Frustrating spins 1 on an 8-site fragment of the face-centred cubic lattice

All 8 sites have spin s = 1. H = Σ J Sᵢ·Sⱼ over 17 bonds:
J = 4 on 2–3, 5–7
J = 1 on 1–3, 1–5, 3–4, 3–6, 4–5, 5–8
J = x on 1–4, 2–4, 2–6, 3–5, 4–6, 4–7, 4–8, 6–8, 7–8
As x rises from 0, bound the first point x* at which the ground state's total spin changes.

Bounds are rounded outwards (lower ones down, upper ones up), and the intercepts and slopes of the states' lines are rounded up. Percentages come from the printed bounds.

Write H = A + xB. For x ≤ 0, Lieb–Mattis applies to the sublattices {1,2,4,6,7,8} and {3,5}, of spins 6×1 = 6 and 2×1 = 2, so S = 4. Let E be the lowest energy with S = 4, and F that of the other 8 sectors. Certified diagonalization (<0.1 s) gives, at x = 0:
S | multiplets | energy ≥ | slope ⟨B⟩ ≤
0 | 91 | −16.751 | −0.394
1 | 232 | −17.591 | 0.246
2 | 280 | −18.297 | 1.599
3 | 238 | −18.803 | 4.182
4 | 154 | −19.272 | 7.667
5 | 76 | −12.952 | 8.027
6 | 28 | −6.035 | 7.457
7 | 7 | 3.815 | 8.685
The one sector left out has energy ≥ 13.999.

Split B into solvable pieces, with S(…) summing spins:
  (1/3) S(2,4,6)² ≥ 0; likewise S(4,7,8)²
  (1/3) S₄·S(1,2) ≥ −(1/3)×1×(2 + 1) = −1; likewise S₄·S(1,7)
  (1/6) S(4,6,8)² ≥ 0
  (1/3) S₆·S(2,8) ≥ −(1/3)×1×(2 + 1) = −1; likewise S₈·S(6,7)
  (1/3) S₁·S₄ ≥ −(1/3)×1×(1 + 1) = −2/3
  S₃·S₅ ≥ −1×(1 + 1) = −2
Pairs in several pieces get their full J: 3×1/3 = 1 on 1–4, 6–8; 2/3 + 1/3 = 1 on 2–4, 2–6, 4–6 (and pairs equivalent by symmetry). Subtract the squares' s(s+1) terms, (5/2)×2 = 5. So B ≥ −2×1 − 2×1 − 2/3 − 2 − 5 = −35/3. By Weyl, F ≥ −18.803 − (35/3)x while E's state at x = 0 gives E ≤ −19.271 + 7.667x, so x* ≥ 0.468/(58001/3000) ≥ 0.0242.

E and F are concave, so they lie above their chords and below their states' lines ⟨A⟩ + x⟨B⟩. The spin holds while one of E's lines is under F's chords, and has changed once one of F's lines is under E's chords. A coarse scan first finds the spin changed at x = 0.5, so start there.
x = 0.5: E ≥ −15.633 with line −19.025 + 6.787x, and F ≥ −18.581 (S = 1) with line −16.697 − 3.765x.
  −19.271 + 7.667x minus F's chord is −0.468 at 0 and 3.1435 at 0.5, so x* ≥ 0.5×0.468/3.6115 ≥ 0.064.
  S = 3's line from x = 0, −18.802 + 4.182x, minus E's chord is 0.47 at 0 and −1.078 at 0.5, so x* ≤ 0.5×0.47/1.548 ≤ 0.152.
x = 0.1: E ≥ −18.511 with line −19.264 + 7.536x, and F ≥ −18.394 (S = 3) with line −18.794 + 4.008x.
  [0, 0.1] is safe: at worst, at 0.1, −18.510 < −18.394.
  −19.264 + 7.536x minus F's chord is −0.1164 at 0.1 and 3.085 at 0.5, so x* ≥ 0.1 + 0.4×0.1164/3.2014 ≥ 0.114.
  −18.794 + 4.008x minus E's chord is 0.1178 at 0.1 and −1.157 at 0.5, so x* ≤ 0.1 + 0.4×0.1178/1.2748 ≤ 0.137.
x = 0.15: E ≥ −18.1359 with line −19.2552 + 7.463x, and F ≥ −18.1953 (S = 3) with line −18.783 + 3.9186x.
  −19.2552 + 7.463x minus F's chord is −0.1149 at 0.1 and 0.05955 at 0.15, so x* ≥ 0.1 + 0.05×0.1149/0.17445 ≥ 0.1329.
  −18.783 + 3.9186x minus E's chord is 0.11986 at 0.1 and −0.05931 at 0.15, so x* ≤ 0.1 + 0.05×0.11986/0.17917 ≤ 0.1335.
x = 0.1332: E ≥ −18.2615 with line −19.2588 + 7.4879x, and F ≥ −18.2614 (S = 3) with line −18.7873 + 3.9485x.
  [0.1, 0.1332] is safe: at worst, at 0.1332, −18.26141 < −18.26140.
  −19.2588 + 7.4879x minus F's chord is −0.00001172 at 0.1332 and 0.059685 at 0.15, so x* ≥ 0.1332 + 0.0168×0.00001172/0.05969672 ≥ 0.1332.
  −18.7873 + 3.9485x minus E's chord is 0.0001402 at 0.1332 and −0.059125 at 0.15, so x* ≤ 0.1332 + 0.0168×0.0001402/0.0592652 ≤ 0.1333.

So 0.1332 ≤ x* ≤ 0.1333. The width is 0.075% of the lower end, and Weyl's bound reached 18% of that end. To first order in x, S = 3 would cross at (−18.803 + 19.272)/(7.667 − 4.182) ≈ 0.135. Classical spins start to cant near 0.176. Further diagonalization finds a ground state with S = 3 at x = 0.134; S = 1 at x = 0.5; S = 0 at x = 1, 1.5, 2 and 3; S = 1 at x = 5 and 10.